Local-energy lower bounds in the M = 0⁺ sector of charges −2, −1, +5 with masses 1, 2, 3 in a plane

Particles 1, 2 and 3 have charges −2, −1, +5 and masses 1, 2, 3, and move in a continuous plane, with 1/r potentials. With ħ = 1,
H = p₁²/2 + p₂²/4 + p₃²/6 − 10/r₁ − 5/r₂ + 2/r₁₂,
where r₁ and r₂ are measured from particle 3 and p₃ = −p₁ − p₂.
The M = 0⁺ sector has angular momentum 0 and even parity under reflection. Its continuum starts at E∞ = −150, the 1s energy of the pair (1, 3), whose reduced mass is 0.75. Bound the bottom E₁ of its spectrum from below without knowing any higher level, with gaps relative to the binding energy B = E∞ − E₁.

Bounds and the final range are rounded outwards (lower ends down, upper ends up). Gaps come from the printed numbers.

Barta's inequality. Take φ = exp(−S), which needn't be normalizable. Writing ψ = φf gives ⟨H⟩ = ∫ |φ|² Σᵢ|∇ᵢf|²/(2mᵢ) + ⟨Hφ/φ⟩, so E₁ is at least the infimum of the local energy Hφ/φ = V + Σᵢ(ΔᵢS − |∇ᵢS|²)/(2mᵢ). The poles of the potential V cancel if S's slope in each distance is exactly that pair's reduced mass times its attraction, divided by ½ (in a plane), here 0.75 × 10/0.5, 1.2 × 5/0.5 and −(2/3) × 2/0.5. That gives S₀ = 15r₁ + 12r₂ − (8/3)r₁₂ and, with θᵢ the angle at particle i,
Hφ/φ = −646/3 + 40 cos θ₁ + 16 cos θ₂ − 60 cos θ₃.
This is least on a straight line, since a stationary triangle would need all three cosines' coefficients to share a strict sign. With particle 1, 2 or 3 in the middle it is −898/3, −754/3 or −298/3, so E₁ ≥ −898/3. Dropping the repulsion and p₃² gives −300, which is worse. From above, 126 Hylleraas terms give E₁ ≤ −182.29, which sets the scale B ≈ 32.29.

Cubic corrections. Take S = S₀ + P/(ℓ² + r₁² + r₂²) with ℓ = 0.2, where the cubic P leaves those slopes unchanged wherever two particles meet. Hφ/φ is concave in P, so the best P solves a convex problem. Its terms were dropped one at a time, always the one least missed on a sample of triangles. The table admits them in the reverse order, and gives the best bound so far:
term added | E₁ ≥ | gap/B
r₁₂² | −898/3 | 3.6
r₂(r₁² − r₁₂²) | −259.8 | 2.4
r₁³ | −240.2 | 1.8
r₂³ | −238.1 | 1.7
r₁₂³ | −234.8 | 1.6
[r₁r₂(r₁ + r₂ − r₁₂) + r₁₂(r₁² + r₂²)/2] | −234.1 | 1.6
r₁(r₂² − r₁₂²) | −227.5 | 1.4
r₁₂(r₁² − r₂²) | −226.4 | 1.4
r₁² | −224.4 | 1.3
r₂² | −223.5 | 1.3
With all the terms, ℓ = 0.01 gives −252.4, ℓ = 0.04 gives −234.2, ℓ = 0.08 gives −225.8 and ℓ = 0.4 gives −235.

Certificates. Clearing denominators turns Hφ/φ − E into a polynomial of degree 11, and its Bernstein coefficients are checked to be nonnegative on boxes of size and shape that cover all triangles, however large. With P's coefficients rounded, which can cost a little,
P = 0.59r₁₂² − 3.1r₂(r₁² − r₁₂²) proves E₁ ≥ −259.8;
P = 0.88r₁₂² − 2.1r₁³ − 1.7r₂(r₁² − r₁₂²) proves E₁ ≥ −241.7;
P = 0.26r₁² + 0.93r₁₂² − 5.3r₁³ − 7.4r₂³ − 2.8r₁₂³ − 4.4r₁(r₂² − r₁₂²) − 2.3r₂(r₁² − r₁₂²) − 3.9r₁₂(r₁² − r₂²) + 4[r₁r₂(r₁ + r₂ − r₁₂) + r₁₂(r₁² + r₂²)/2] proves E₁ ≥ −225.4. On a few triangles, the local energy of S₀ compares as follows with that for the last P, whose three parts use the unrounded slopes:
r₁, r₂, r₁₂ | Hφ/φ for S₀ | S's three slopes | V | terms linear in S | quadratic term | Hφ/φ
0.07, 0.14, 0.07 | −299 | 14.5, 7.52, 1.12 | −150 | 186 | −189 | −153
0.07, 0.14, 0.14 | −206 | 13.9, 8.13, 2.59 | −164 | 145 | −189 | −208
0.07, 0.35, 0.28 | −299 | 14.5, 4.39, 3.91 | −150 | 147 | −132 | −135
0.07, 0.35, 0.42 | −99 | 14.9, 5.44, 2.41 | −152.4 | 136.7 | −181.1 | −196.8
0.14, 0.07, 0.07 | −251 | 11.6, 11.4, −0.337 | −114.3 | 101.7 | −186.2 | −198.8
0.21, 0.28, 0.35 | −179 | 10.8, 7.43, 2.65 | −60 | 21 | −131 | −170
0.28, 0.35, 0.07 | −299 | 14.4, 6.13, −0.359 | −21.4 | 57.6 | −187.5 | −151.3
0.35, 0.14, 0.28 | −222 | 7.69, 12.9, 0.583 | −57 | 47 | −134 | −144

What holds the cubic bound down at ℓ = 0.2. The dual optimum (uncertified) is a distribution over the triangles where Hφ/φ is least. Each row merges nearby triangles and shows the heaviest:
weight | r₁, r₂, r₁₂
39% | 0.069, 0.145, 0.189
31% | 0.0394, 0.0394, ≈ 0 (flat)
11% | 0.0854, 0.0140, 0.0714 (flat)
8% | infinitely large, as ≈ 0 : 1.00 : 1.00 (flat)
6% | infinitely large, as 1.00 : 1.00 : ≈ 0 (flat)
5% | ≈ 0, 0.0876, 0.0876 (flat)
< 1% | all others

Higher degrees. Take S = S₀ + P/(ℓ² + r₁² + r₂²)ⁿ, with P of degree 2n + 1 and ℓ from a coarse scan:
n | coefficients | ℓ | E₁ ≥ | gap/B | seconds
1 | 10 | 0.2 | −223.5 | 1.3 | 0.7
2 | 40 | 0.1 | −189.4 | 0.22 | 3
3 | 98 | 0.08 | −183.86 | 0.049 | 20
So −183.86 ≤ E₁ ≤ −182.29. The binding energy lies between 32.29 and 33.86.